The magnetization curve of the spin-½ Heisenberg chain of bow ties

Each cell n ∈ ℤ has spins aₙ, bₙ, cₙ, dₙ and fₙ of length ½ (ħ = 1), and

H = H₀ − h Sᶻ_total, with H₀ = Σₙ [aₙ·cₙ + bₙ·cₙ + cₙ·dₙ + cₙ·fₙ + 0.25 (aₙ·bₙ + dₙ·fₙ) + dₙ·aₙ₊₁ + fₙ·bₙ₊₁].

Bound M, the ground state's Sᶻ per cell, for h ≥ 0.

Bounds on energies, M and h are rounded outwards (lower ones down, upper ones up). Widths come from the printed bounds.

Let e(h) be the ground-state energy per cell. At h = 2.25, the translates of

K = a₂·c₂ + b₂·c₂ + c₁·d₁ + c₁·f₁ + 0.25 a₂·b₂ + 0.25 d₁·f₁ + d₁·a₂ + f₁·b₂ − 2.25 aᶻ₂ − 2.25 bᶻ₂ − 1.125 cᶻ₁ − 1.125 cᶻ₂ − 2.25 dᶻ₁ − 2.25 fᶻ₁

add up to H. The lowest sectors of K begin at −2.941 for total Sᶻ = 0 (20 states), −4.465 for 1 (15), −4.336 for 2 (6) and −4 for 3 (1). So e(2.25) ≥ −4.465.

Below, L ≤ e comes in the same way from clusters of up to eleven spins, with optimized weights. These are separate certificates, which are not printed, and L(2.25) = −4.3959 improves on the bound from K. A matrix-product state with ⟨H₀⟩ ≤ ε and magnetization m (both rounded safely) gives e ≤ U = ε − hm, rounded up. Reversing all spins shows that M ≥ 0 for h > 0. A ground state at h is a trial state at h′, so (h′ − h)M ≤ U(h) − L(h′), and the best h′ on each side gives the last column. A cluster certificate proves M = 2.5 for h > 2.781.

h | ε | m | U | L | proved M
0 | −2.3303 | 0 | −2.3303 | −2.383 | within ±0.22
0.25 | −2.3193 | 0.0843 | −2.3403 | −2.396 | 0 to 0.33
0.5 | −2.2739 | 0.2026 | −2.3752 | −2.439 | 0 to 0.51
0.75 | −2.133 | 0.4223 | −2.4497 | −2.502 | 0.10 to 0.74
1 | −1.8095 | 0.7792 | −2.5887 | −2.633 | 0.34 to 1.29
1.25 | −1.0181 | 1.5 | −2.8931 | −2.909 | 1.04 to 1.51
1.5 | −1.0181 | 1.5 | −3.2681 | −3.2743 | 1.436 to 1.504
1.75 | −1.0181 | 1.5 | −3.6431 | −3.646 | 1.475 to 1.506
2 | −1.0181 | 1.5 | −4.0181 | −4.0204 | 1.488 to 1.512
2.25 | −1.0181 | 1.5 | −4.3931 | −4.3959 | 1.494 to 1.539
2.5 | −0.6966 | 1.6291 | −4.7693 | −4.7777 | 1.49 to 1.97
2.75 | 0.9603 | 2.26 | −5.2547 | −5.2618 | 1.90 to 2.49
3 | 1.625 | 2.5 | −5.875 | −5.875 | 2.5

The trial energy −1.0181 − 1.5h exceeds L(1.25) by at most 0.0159 and L(2.25) by at most 0.0028, so 1.5 − 0.0159/(h − 1.25) ≤ M ≤ 1.5 + 0.0028/(2.25 − h) in between. For 1.5 ≤ h ≤ 2, this keeps M within 1.436 to 1.512, where 3/2 is 3/5 of saturation. The trial state at h = 1.25 has, averaged over n, ⟨aᶻₙ⟩ = 0.424, ⟨bᶻₙ⟩ = 0.424, ⟨cᶻₙ⟩ = −0.195, ⟨dᶻₙ⟩ = 0.424, ⟨fᶻₙ⟩ = 0.424, ⟨aₙ·cₙ⟩ = −0.357, ⟨bₙ·cₙ⟩ = −0.357, ⟨cₙ·dₙ⟩ = −0.357, ⟨cₙ·fₙ⟩ = −0.357, ⟨aₙ·bₙ⟩ = 0.249, ⟨dₙ·fₙ⟩ = 0.249, ⟨dₙ·aₙ₊₁⟩ = 0.143 and ⟨fₙ·bₙ₊₁⟩ = 0.143.

At h = 1.75, the rows 1.5 and 2.25 give (−3.2743 + 3.6431)/0.25 ≤ M ≤ (−3.6431 + 4.3959)/0.5. That interval depends on the cluster (a run of sites in the order a₁, b₁, c₁, d₁, f₁, a₂, …) as follows.

best of up to three clusters of each length, by the sum of both L | L(1.5) | L(2.25) | M(1.75) | width, as a part of saturation | time
c₁…c₂ | −3.535 | −4.465 | 0.43 to 1.65 | 49% | 0.06 s
a₁…b₂ | −3.301 | −4.458 | 1.36 to 1.63 | 11% | 0.1 s
a₁…c₂ | −3.298 | −4.404 | 1.38 to 1.53 | 6.0% | 0.2 s
c₁…a₃ | −3.288 | −4.4028 | 1.420 to 1.520 | 4.0% | 0.3 s
c₁…b₃ | −3.279 | −4.4023 | 1.456 to 1.519 | 2.5% | 0.7 s
first table (up to 11 spins) | −3.2743 | −4.3959 | 1.475 to 1.506 | 1.2% | 1 s

The rounded table can't prove an exactly flat plateau, but it limits how wide one can be. A state of magnetization M has ⟨H₀⟩ ≥ L + hM for every row of the first table. To be a ground state it must lie at or below every trial energy, which is possible only between the fields listed here for chosen values of M.

M | ⟨H₀⟩ ≥ | lowest h | highest h
1/2 | −2.127 | (−2.127 + 2.2739)/(0.5 − 0.2026) ≥ 0.49 | (−1.0181 + 2.127)/(1.5 − 0.5) ≤ 1.11
3/2 | −1.0204 | (−1.0204 + 1.8095)/(1.5 − 0.7792) ≥ 1.09 | (−0.6966 + 1.0204)/(1.6291 − 1.5) ≤ 2.51